Branching on symmetry in a 2-RDM bound: 4 electrons in 7 orbitals of borirene

Borirene (C₂H₃B, SMILES B1C=C1, with its heavy atoms numbered from the left). Bond lengths in Å: B–C2, B–C3 1.48; C2–C3 1.35; B–H4 1.15. We keep 4 electrons in 7 localized RHF/cc-pVDZ orbitals, and freeze the other 16. Filled in the mean field: 1 = σ(B–H4), 2 = π(B–C2–C3). Empty: 3 = p(B), 4 = π*(C2–C3), 5 = σ*(B–H4), 6 = outer σ(B–H4), 7 = outer π(B–H4). Outer orbitals lie beyond the valence shells.

H = Σ h_pq E_pq + ½ Σ (pq|rs)(E_pq E_rs − δ_qr E_ps), where E_pq = a_p†a_q + b_p†b_q, and a and b annihilate up and down electrons. Our bounds are for this finite model, defined by these rounded integrals, with h_pq = h_qp, (pq|rs) = (qp|rs) = (rs|pq) and all others zero. Repulsion integrals under 4 were replaced by their mean field. All energies are in millihartree.
h11 = −1731, h22 = −1355, h33 = −1163, h44 = −964, h55 = −865, h66 = −650, h77 = −441, h15 = −43, h16 = 193, h23 = −91, h27 = 22, h37 = −107, h56 = 117
(11|11) = 638, (11|22) = 254, (11|33) = 397, (11|44) = 223, (11|55) = 612, (11|66) = 492, (11|77) = 533, (22|22) = 427, (22|33) = 355, (22|44) = 439, (22|55) = 271, (22|66) = 211, (22|77) = 289, (33|33) = 445, (33|44) = 331, (33|55) = 410, (33|66) = 305, (33|77) = 388, (44|44) = 499, (44|55) = 238, (44|66) = 191, (44|77) = 261, (55|55) = 634, (55|66) = 472, (55|77) = 509, (66|66) = 426, (66|77) = 415, (77|77) = 512
(12|12) = 4, (13|13) = 38, (15|15) = 138, (16|16) = 96, (17|17) = 86, (23|23) = 60, (24|24) = 114, (25|25) = 4, (27|27) = 17, (34|34) = 38, (35|35) = 29, (36|36) = 8, (37|37) = 44, (47|47) = 8, (56|56) = 36, (57|57) = 26, (67|67) = 15
(11|15) = −42, (11|16) = −151, (11|23) = 70, (11|37) = 84, (11|56) = 22, (22|15) = 42, (22|16) = −21, (22|23) = −38, (22|27) = −10, (22|37) = −47, (22|56) = 9, (33|15) = 71, (33|16) = −56, (33|23) = 50, (33|27) = −18, (33|56) = 4, (44|15) = 34, (44|16) = −14, (44|23) = −74, (44|27) = 7, (44|37) = −53, (44|56) = 10, (55|15) = −48, (55|16) = −131, (55|23) = 71, (55|27) = −4, (55|37) = 64, (55|56) = 18, (66|15) = −58, (66|16) = −90, (66|23) = 47, (66|37) = 60, (66|56) = 13, (77|15) = −34, (77|16) = −97, (77|23) = 53, (77|27) = −4, (77|37) = 61, (77|56) = 16
(12|13) = 11, (12|17) = 12, (12|35) = 10, (13|17) = 43, (13|25) = 9, (13|35) = 29, (13|36) = 5, (13|57) = 4, (13|67) = −6, (15|16) = 8, (15|23) = 17, (15|27) = −10, (15|37) = −16, (15|56) = −27, (16|23) = −15, (16|37) = −24, (16|56) = −27, (17|25) = 7, (17|35) = 21, (17|57) = −18, (17|67) = −15, (23|27) = −18, (23|37) = 19, (24|34) = −63, (24|47) = 22, (25|35) = 9, (27|37) = 11, (34|47) = −16, (35|57) = 11, (35|67) = −4, (36|67) = 6

We want a narrow window on the energy E of the lowest singlet. Does symmetry help more than further positivity conditions? The variational 2-RDM (two-electron reduced density matrix) lower bound, or bootstrap, is a semidefinite program. Its unknowns are the one- and two-body moments (expectation values), and it minimizes ⟨H⟩ under conditions that the true state meets. The moments that it finds, the minimizer, need not be those of any state. They can be taken real, and averaged over spin rotations and the changes of orbitals' signs that leave H unchanged. We start with the sum rules ⟨N⟩ = 4, ⟨E_pq N⟩ = 4⟨E_pq⟩ and ⟨S²⟩ = 0, and with ⟨O†O⟩ ≥ 0 for every O that removes two electrons (the P condition), adds two (Q) or moves one (G). Our plan from the start is to branch on a symmetry. In the first step we compare that with some cheap conditions, and then we set a target for the gap. At each later step we try further conditions, going on to larger ones, up to a limit, if none gains much. We shortlist them by their results, and from that list keep the cheapest that meets the target, or else the cheapest that gains at least two thirds as much as the best.

For orbital 1, say, α1 = a1†a1, β1 = b1†b1, α1′ = 1 − α1, n1 = E11, m1 = 2 − n1, S1 is its spin, and z1, s1 and d1 project on zero, single and double occupation. A configuration lists the number of electrons in each orbital. The upper bound comes from a trial state, here the lowest singlet eigenvector, at −4143.171. Its main configurations, with their weights rounded down, are 2200000 96.2%, 2002000 2.1%, 0200200 0.52%, 2020000 0.31%, 0200020 0.25%, 0210001 0.15%. Numbers are computed in floating point unless they are called proved. Proved bounds are rounded outwards. Unproved energies and gains can be off by 1 in their last digit, as we round them so that they add up. Working uses the printed numbers, an expectation value given without working uses the unrounded moments, and a 0 may be a small number rounded.

Step 1. P, Q and G give −4144.184, which leaves a gap of 1.013. We show a few of the moments, rounded, in units of 10⁻⁴. We mostly pick ones that differ a lot from the trial state's, or that a test below depends on.
moment | meaning | trial state | minimizer
m1m2 | holes in σ(B–H4) times holes in π(B–C2–C3) | 24 | 226
m1n4 | holes in σ(B–H4) times electrons in π*(C2–C3) | 11 | 125
m2n5 | holes in π(B–C2–C3) times electrons in σ*(B–H4) | 12 | 83
S2·S5 | spin correlation of π(B–C2–C3) and σ*(B–H4) | 1 | −4
E31² | a pair from σ(B–H4) to p(B) | −701 | −843
E32² | a pair from π(B–C2–C3) to p(B) | −1109 | −1232
E21E53 | electrons from σ(B–H4) to π(B–C2–C3) and from p(B) to σ*(B–H4) | −56 | −87
Against the trial state, the minimizer changes the terms of H that move no electrons by +1.43. Among the others, it saves most on moving a pair from π(B–C2–C3) to p(B) (−0.74), then a pair from σ(B–H4) to p(B) (−0.54), then two electrons from σ(B–H4) and π(B–C2–C3) to p(B) and σ*(B–H4) (−0.48).
With K = n3 + n4 + n5 + n6 + n7 electrons excited, ⟨K(K − 1)⟩/⟨K⟩ would be 1 for double excitations alone. It is 1.03 in the trial state and 1.54 in the minimizer, whose excitations come in larger bunches.

To find the numbered tests, we scan thousands of simple inequalities at the minimizer, and pick a few that it breaks, favouring short ones with a large estimated gain.

Erdahl's T2 condition is ⟨O†O + OO†⟩ ≥ 0 for any sum O of products of a creator followed by two annihilators. The three-body terms cancel.
(1) This tests the amplitude for moving two electrons from σ(B–H4) and p(B) to π(B–C2–C3) and σ*(B–H4) with the T2 operators u = b5†a2a5, v = b5†a1a3 and w = b3†a1a5, writing (u,v) for ⟨u†v + vu†⟩.
(u,u) = ⟨α2α5β5′ + α2′α5′β5⟩ = ⟨α5 − α2′α5 + α2′β5 − α5β5⟩ = 61 − 22 + 19 − 56 = 2
(v,v) = ⟨α1α3β5′ + α1′α3′β5⟩ = ⟨α3 − α1′α3 + α1′β5 − α3β5⟩ = 65 − 43 + 59 − 11 = 70
(w,w) = ⟨α1β3′α5 + α1′β3α5′⟩ = ⟨α5 + α1′β3 − α1′α5 − β3α5⟩ = 61 + 46 − 60 − 11 = 36
(u,v) = ⟨a2†a5†a3a1⟩ = −24
(u,w) = ⟨−a1†b5†b3a2⟩ = 2
(v,w) = ⟨−a5†b5†b3a3⟩ = −31
For O = 5u + 2v + w, (O,O) = 25(2) + 4(70) + 36 + 20(−24) + 10(2) + 4(−31) = −218, which is impossible. The trial state gives 57. Mixing in 218/275 ≈ 79% of the trial state would repair it, so alone it can close at most that much of the gap.

T1 is like T2, but for products of three annihilators. Braces limit O to some orbitals. Three sets in braces give the orbitals for each of O's three factors. Doublet or quartet limits O to that spin.
A condition's cost is its number of Lagrange multipliers: one for an equation or inequality, and r(r + 1)/2 for each spin block with r rows, which makes 3724 for P, Q and G. Its least eigenvalue is that of its matrix at the current minimizer, in the moments' units, with a row for each distinct product of operators. Its gain is the rise in the bound when we add it and solve again.
To search for good orbitals for a type of condition, we estimate the gains of many choices, solve with up to three of the most promising, and list the best. Other candidates may just take the orbitals of a numbered test. In all we solve with 13 conditions, and list 6.
condition | cost | least eigenvalue | gain
(1) alone | 1 | – | 0.108
T2 on {3,5}†{1,2}{3,5} | 172 | −11 | 0.143
T1 on {1,2,3,4} | 220 | −10 | 0.048
doublet T2 on {3,5}†{1,2}{2,3,5} | 253 | −7.9 | 0.106
quartet T2 on {1,3,5,6}†{1,3,5,6}{2,3,5,6} | 820 | −12 | 0.379
T1 on {2,3,4,6,7} | 875 | −8.2 | 0.101

Now consider symmetry. Every term of H changes the number of electrons in {4}, {1,5,6} or {2,3,7} by an even amount, so an eigenstate can be taken to have a definite parity there, which is that of the number of singly occupied orbitals.
{4} is even in the trial state, which requires −s4 = 0. The minimizer has ⟨−s4⟩ = 0, which passes this test.
{1,5,6} is even in the trial state, which requires four inequalities. The minimizer does worst on −s1 + s5 + s6 ≥ 0, with ⟨−s1 + s5 + s6⟩ = −12 + 9 + 5 = 2, which passes this test.
{2,3,7} is even in the trial state, which requires four inequalities. The minimizer does worst on −s2 + s3 + s7 ≥ 0, with ⟨−s2 + s3 + s7⟩ = −17 + 14 + 13 = 10, which passes this test.

We can ask that a few orbitals have a positive reduced density matrix, with only the electron numbers and spins that the other orbitals can complete. Its higher moments are new unknowns, shared with any other condition on those orbitals.
We can add the density matrix of such a set with both parities, or branch: solve once with only its even states and once with only its odd ones, and take the lower of the two bounds.
orbitals | both parities | even | odd | gain
{4} | −4144.184 | −4144.175 | −3699.236 | 0.009
{1,5,6} | −4144.170 | −4144.107 | −3655.634 | 0.077
{2,3,7} | −4144.084 | −4143.970 | −3737.763 | 0.214
As planned, we branch. Going by the table, we pick {2,3,7}, which gains less than the best of the conditions above, even though we put a low cap on their cost. The density matrix with both parities already gives 0.100 of that gain. Adding all of T1 instead would gain 0.445 at a cost of 6958. The odd branch is already above the trial state, so only the even one needs more work, and its gap is 0.799. We set a target of 0.2. From now on, a density matrix keeps only the states that can occur in that branch.

Step 2. The unit is now 10⁻⁵.
moment | meaning | trial state | minimizer
d6 | outer σ(B–H4) doubly occupied | 263 | 288
m1m2 | holes in σ(B–H4) times holes in π(B–C2–C3) | 241 | 2816
m1n4 | holes in σ(B–H4) times electrons in π*(C2–C3) | 113 | 1968
S3·S6 | spin correlation of p(B) and outer σ(B–H4) | −5 | −21
E32² | a pair from π(B–C2–C3) to p(B) | −11090 | −11959
⟨K(K − 1)⟩/⟨K⟩ is 1.70, against 1.03 in the trial state.

The negative eigenvalues of the whole T1 matrix, over spin orbitals, add up to −1316 in those units, with most weight on products of the orbitals 223 (25%), 113 (15%), 227 (12%) and 224 (9%). Those of T2 add up to −20719, led by 4†23 (4%), 2†14 (3%), 4†24 (3%) and 3†46 (3%).

(2) The spin of outer σ(B–H4) can't pair fully with σ(B–H4) and p(B) at once. They have spin j ≤ 1, and its product with a spin ½ is at least −(j + 1)/2. So S6·(S1 + S3) ≥ −s6.
⟨s6 + S1·S6 + S3·S6⟩ = 46 + (−40) + (−21) = −15, which is impossible. The trial state gives 14.7. So alone it can close at most 15/29.7 ≈ 51% of the gap.

(3) W = S1·S6 − S2·S6 vanishes unless outer σ(B–H4) has an unpaired electron. If only orbital 1 has one too, W ≥ −¾, and if only 2 has, W ≥ −¼. If both have, W is 0 in the quartet and ±½√3 in the doublets. So, rounding down, W ≥ −⅞ s6.
⟨⅞ s6 + S1·S6 − S2·S6⟩ = ⅞(46) + (−40) − 34 ≈ −34, which is impossible. The trial state gives 8.4.

T2′ extends T2 by letting each of its two squares add its own single annihilators, on any of the same orbitals, to O. A density matrix has a row for each allowed state. Higher moments are chosen to make the least eigenvalue as large as possible, even where kept conditions share them.
We solve with 18 conditions, and list 10.
condition | cost | least eigenvalue | gain
(2) alone | 1 | – | 0.006
quartet T2 on {2,3,6} | 45 | −82 | 0.081
density matrix of {1,2,6} | 80 | −15 | 0.126
(2) for every choice of orbitals | 105 | – | 0.012
(3) for every choice of orbitals | 210 | – | 0.032
T1 on {1,2,3,4} | 220 | −93 | 0.018
density matrices of {1,2,4}, {2,3,6}, {3,4,6} and {3,6,7} | 320 | −67 | 0.342
T2′ on {2,3,6} | 606 | −114 | 0.103
quartet T2 on {1,3,5,6}†{1,3,5,6}{2,3,5,6} | 820 | −88 | 0.300
doublet T2 on {1,3,5,6}†{1,2}{2,3,5} | 990 | −149 | 0.148
We keep the density matrices of {1,2,4}, {2,3,6}, {3,4,6} and {3,6,7}, and the gap falls to 0.457.

Step 3.
moment | meaning | trial state | minimizer
d4 | π*(C2–C3) doubly occupied | 2144 | 2152
m1m2 | holes in σ(B–H4) times holes in π(B–C2–C3) | 241 | 912
n3n5 | electrons in p(B) times electrons in σ*(B–H4) | 61 | 552
E21E53 | electrons from σ(B–H4) to π(B–C2–C3) and from p(B) to σ*(B–H4) | −562 | −910
E31E52 | electrons from σ(B–H4) to p(B) and from π(B–C2–C3) to σ*(B–H4) | −784 | −2803
⟨K(K − 1)⟩/⟨K⟩ is 1.20, against 1.03 in the trial state.

The negative eigenvalues of T1 add up to −807, led by 113 (19%), 123 (17%), 224 (11%) and 223 (11%). Those of T2 add up to −9634, led by 4†13 (6%), 3†45 (4%), 5†23 (4%) and 5†25 (4%).

(4) This tests the amplitude for moving two electrons from σ(B–H4) and p(B) to π(B–C2–C3) and σ*(B–H4) with the T2 operators u = b5†a1a5, v = b4†a1a4, w = b2†a1a2 and x = b3†a2a5.
(u,u) = ⟨α1α5β5′ + α1′α5′β5⟩ = ⟨α5 − α1′α5 + α1′β5 − α5β5⟩ = 602 − 598 + 585 − 559 = 30
(v,v) = ⟨α1α4β4′ + α1′α4′β4⟩ = ⟨α4 − α1′α4 + α1′β4 − α4β4⟩ = 2157 − 54 + 49 − 2152 = 0
(w,w) = ⟨α1α2β2′ + α1′α2′β2⟩ = ⟨β2′ + α1′α2′ − α1′β2′ − α2′β2′⟩ = 2583 + 220 − 237 − 2529 = 37
(x,x) = ⟨α2β3′α5 + α2′β3α5′⟩ = ⟨α5 + α2′β3 − α2′α5 − β3α5⟩ = 602 + 392 − 150 − 142 = 702
(u,v) = ⟨−a4†b5†b4a5⟩ = −6
(u,w) = ⟨−a2†b5†b2a5⟩ = −11
(u,x) = ⟨−a2†b5†b3a1⟩ = 212
(v,w) = ⟨−a2†b4†b2a4⟩ = 0
(v,x) = 0
(w,x) = ⟨a5†b2†b3a1⟩ = 32
For O = 4u + 2v + w − x, (O,O) = 16(30) + 4(0) + 37 + 702 + 16(−6) + 8(−11) − 8(212) + 4(0) − 4(0) − 2(32) = −725, which is impossible. The trial state gives 252. So alone it can close at most 725/977 ≈ 74% of the gap.

(5) The spin of π*(C2–C3) can't pair fully with σ(B–H4) and σ*(B–H4) at once. They have spin j ≤ 1. So S4·(S1 + S5) ≥ −s4.
⟨s4 + S1·S4 + S4·S5⟩ = −6, which is impossible. The trial state gives 0.

We solve with 16 conditions, and list 10.
condition | cost | least eigenvalue | gain
(4) alone | 1 | – | 0.068
(5) alone | 1 | – | 0.005
(4) with any coefficients | 10 | −37 | 0.085
quartet T2 on {3,5,7} | 45 | −13 | 0.010
(5) for every choice of orbitals | 105 | – | 0.005
doublet T2 on {1,5}†{1,5}{2,3} | 136 | −132 | 0.054
density matrices of {1,3,5} and {3,5,7} | 160 | −11 | 0.098
quartet T2 on {2,3,5}†{1,3,5}{2,3,5} | 171 | −112 | 0.114
T1 on {1,2,3,4} | 220 | 21 | 0.000
quartet T2 on {1,3,5,6}†{1,3,5,6}{2,3,5,6} | 820 | −111 | 0.160
The last addition has cut the gain of T1 on {1,2,3,4} from 0.018 to 0.000. We keep quartet T2 on {2,3,5}†{1,3,5}{2,3,5}, and the gap falls to 0.343.

Step 4.
moment | meaning | trial state | minimizer
z2 | π(B–C2–C3) empty | 2481 | 2506
m1m2 | holes in σ(B–H4) times holes in π(B–C2–C3) | 241 | 562
n3n5 | electrons in p(B) times electrons in σ*(B–H4) | 61 | 237
S1·S2 | spin correlation of σ(B–H4) and π(B–C2–C3) | −34 | −56
E32² | a pair from π(B–C2–C3) to p(B) | −11090 | −11408
Against the trial state, the minimizer changes the terms of H that move no electrons by +0.70. Among the others, it saves most on moving a pair from π(B–C2–C3) to p(B) (−0.19), then two electrons from σ(B–H4) and π(B–C2–C3) to p(B) and σ*(B–H4) (−0.18), then a pair from σ(B–H4) to σ*(B–H4) (−0.14).

The negative eigenvalues of T1 add up to −160, led by 115 (33%), 116 (17%), 117 (15%) and 224 (10%). Those of T2 add up to −2867, led by 4†13 (7%), 2†12 (5%), 3†13 (5%) and 5†23 (4%).

(6) This tests the amplitude for moving two electrons from σ(B–H4) and p(B) to π(B–C2–C3) and outer σ(B–H4) with the T2 operators u = b2†a1a2, v = b3†a2a6, w = b7†a2a5 and x = b1†a2a3.
(u,u) = ⟨α1α2β2′ + α1′α2′β2⟩ = ⟨β2′ + α1′α2′ − α1′β2′ − α2′β2′⟩ = 2565 + 122 − 159 − 2506 = 22
(v,v) = ⟨α2β3′α6 + α2′β3α6′⟩ = ⟨α6 + α2′β3 − α2′α6 − β3α6⟩ = 301 + 371 − 35 − 22 = 615
(w,w) = ⟨α2α5β7′ + α2′α5′β7⟩ = ⟨α5 − α2′α5 + α2′β7 − α5β7⟩ = 594 − 62 + 29 − 4 = 557
(x,x) = ⟨β1′α2α3 + β1α2′α3′⟩ = ⟨α2′ − β1′α2′ + β1′α3 − α2′α3⟩ = 2565 − 159 + 293 − 405 = 2294
(u,v) = ⟨a6†b2†b3a1⟩ = −116
(u,w) = ⟨a1†b7†b2a5⟩ = −57
(u,x) = ⟨a3†b2†b1a1⟩ = −164
(v,w) = ⟨−a6†b7†b3a5⟩ = 1
(v,x) = ⟨−a3†b3†b1a6⟩ = 6
(w,x) = ⟨−a3†b7†b1a5⟩ = 4
For O = 17u + 3v + 2w + x, (O,O) = 289(22) + 9(615) + 4(557) + 2294 + 102(−116) + 68(−57) + 34(−164) + 12(1) + 6(6) + 4(4) = −4805, which is impossible. The trial state gives 4620.

A triangle inequality says that the probabilities of an occupation pattern on three spin orbitals and of its opposite have a nonnegative sum.
We solve with 26 conditions, and list 12.
condition | cost | least eigenvalue | gain
quartet T2 on {1,5,6} | 45 | −1.7 | 0.002
T2′ on {4,7} | 81 | −0.24 | 0.000
quartet T2 on {3,5,6}†{1,3,5}{2,3,5} | 171 | −3.8 | 0.013
T1 on {2,3,4,7} | 220 | −3.4 | 0.000
density matrix of {1,2,3,6} | 375 | −3.5 | 0.084
doublet T2 on {3,5,6,7}†{1,2}{3,5} | 528 | −19 | 0.020
T2 on {1,2,3,7}†{2}{1,3,5,6} | 664 | −23 | 0.039
all triangle inequalities | 728 | −0.04 | 0.000
quartet T2 on {1,3,5,6}†{1,3,5,6}{2,3,5,6} | 820 | −11 | 0.048
T1 on {2,3,4,6,7} | 875 | −3.7 | 0.000
quartet T2 on {1,2,3,5,7} | 1275 | −28 | 0.120
T2 on {1,2,3,5}†{1,2}{2,3,5,6} | 2236 | −21 | 0.041
We keep the density matrix of {1,2,3,6}, and the gap falls to 0.259.

Step 5.
moment | meaning | trial state | minimizer
d5 | σ*(B–H4) doubly occupied | 544 | 548
m1m2 | holes in σ(B–H4) times holes in π(B–C2–C3) | 241 | 396
m2n5 | holes in π(B–C2–C3) times electrons in σ*(B–H4) | 123 | 223
E21E53 | electrons from σ(B–H4) to π(B–C2–C3) and from p(B) to σ*(B–H4) | −562 | −676
E31E52 | electrons from σ(B–H4) to p(B) and from π(B–C2–C3) to σ*(B–H4) | −784 | −1401

The negative eigenvalues of T2 add up to −1195, led by 2†12 (5%), 5†15 (5%), 3†15 (5%) and 5†25 (4%).

(7) This tests the amplitude for moving two electrons from σ(B–H4) and p(B) to π(B–C2–C3) and σ*(B–H4) with the T2 operators u = b5†a1a5, v = b3†a2a5, w = b2†a1a2 and x = b6†a1a5.
(u,u) = ⟨α1α5β5′ + α1′α5′β5⟩ = ⟨α5 − α1′α5 + α1′β5 − α5β5⟩ = 23.4
(v,v) = ⟨α2β3′α5 + α2′β3α5′⟩ = ⟨α5 + α2′β3 − α2′α5 − β3α5⟩ = 854.7
(w,w) = ⟨α1α2β2′ + α1′α2′β2⟩ = ⟨β2′ + α1′α2′ − α1′β2′ − α2′β2′⟩ = 29
(x,x) = ⟨α1α5β6′ + α1′α5′β6⟩ = ⟨α5 − α1′α5 + α1′β6 − α5β6⟩ = 272
(u,v) = ⟨−a2†b5†b3a1⟩ = 139
(u,w) = ⟨−a2†b5†b2a5⟩ = 8.2
(u,x) = ⟨b6†b5α1′ − b6†b5α5⟩ = −34.6
(v,w) = ⟨a5†b2†b3a1⟩ = 59.7
(v,x) = ⟨−a2†b6†b3a1⟩ = −22.1
(w,x) = ⟨−a2†b6†b2a5⟩ = −14.2
For O = 19u − 3v + 2w + 2x, (O,O) = 361(23.4) + 9(854.7) + 4(29) + 4(272) − 114(139) + 76(8.2) + 76(−34.6) − 12(59.7) − 12(−22.1) + 8(−14.2) = −1073.5, which is impossible. The trial state gives 1104.

We solve with 10 conditions, and list 6.
condition | cost | least eigenvalue | gain
(7) with any coefficients | 10 | −2.9 | 0.013
T2 on {2,3,5,6}†{1,2}{2,5} | 484 | −3.0 | 0.014
density matrices of {1,2,3,7} and {1,3,5,7} | 534 | −1.8 | 0.109
T2′ on {1,3,7} | 606 | −1.7 | 0.002
doublet T2 on {5,6}†{1,5,6}{2,3,7} | 666 | −14 | 0.009
all triangle inequalities | 728 | 0.03 | 0.000
We keep the density matrices of {1,2,3,7} and {1,3,5,7}, and the gap falls to 0.150.

That meets the target. Without branching, the same additions and the density matrix of {2,3,7} with both parities would leave 0.264. For comparison, the even branch would leave 0.522 with all of T1 at a cost of 6958, or 0.005 with all of T2′ at a cost of 74781.

For the conditions that we kept, the Lagrange multipliers write H as a constant plus terms with nonnegative expectation values (a sum-of-squares certificate, too long to print). Rounding them and the trial state, checking in exact arithmetic and rounding the result outwards proves that the odd branch is at least −3737.763, and that −4143.321 ≤ E ≤ −4143.170.
Evaluating the certificate in the trial state shows where the remaining gap is, rounded so as to add up: 0.037 in P, 0.001 in Q, 0.067 in G, 0.003 in the density matrices of {1,2,4}, {2,3,6}, {3,4,6} and {3,6,7}, 0.012 in quartet T2 on {2,3,5}†{1,3,5}{2,3,5}, 0.008 in the density matrix of {1,2,3,6} and 0.022 in the density matrices of {1,2,3,7} and {1,3,5,7}. The other condition has under 0.001.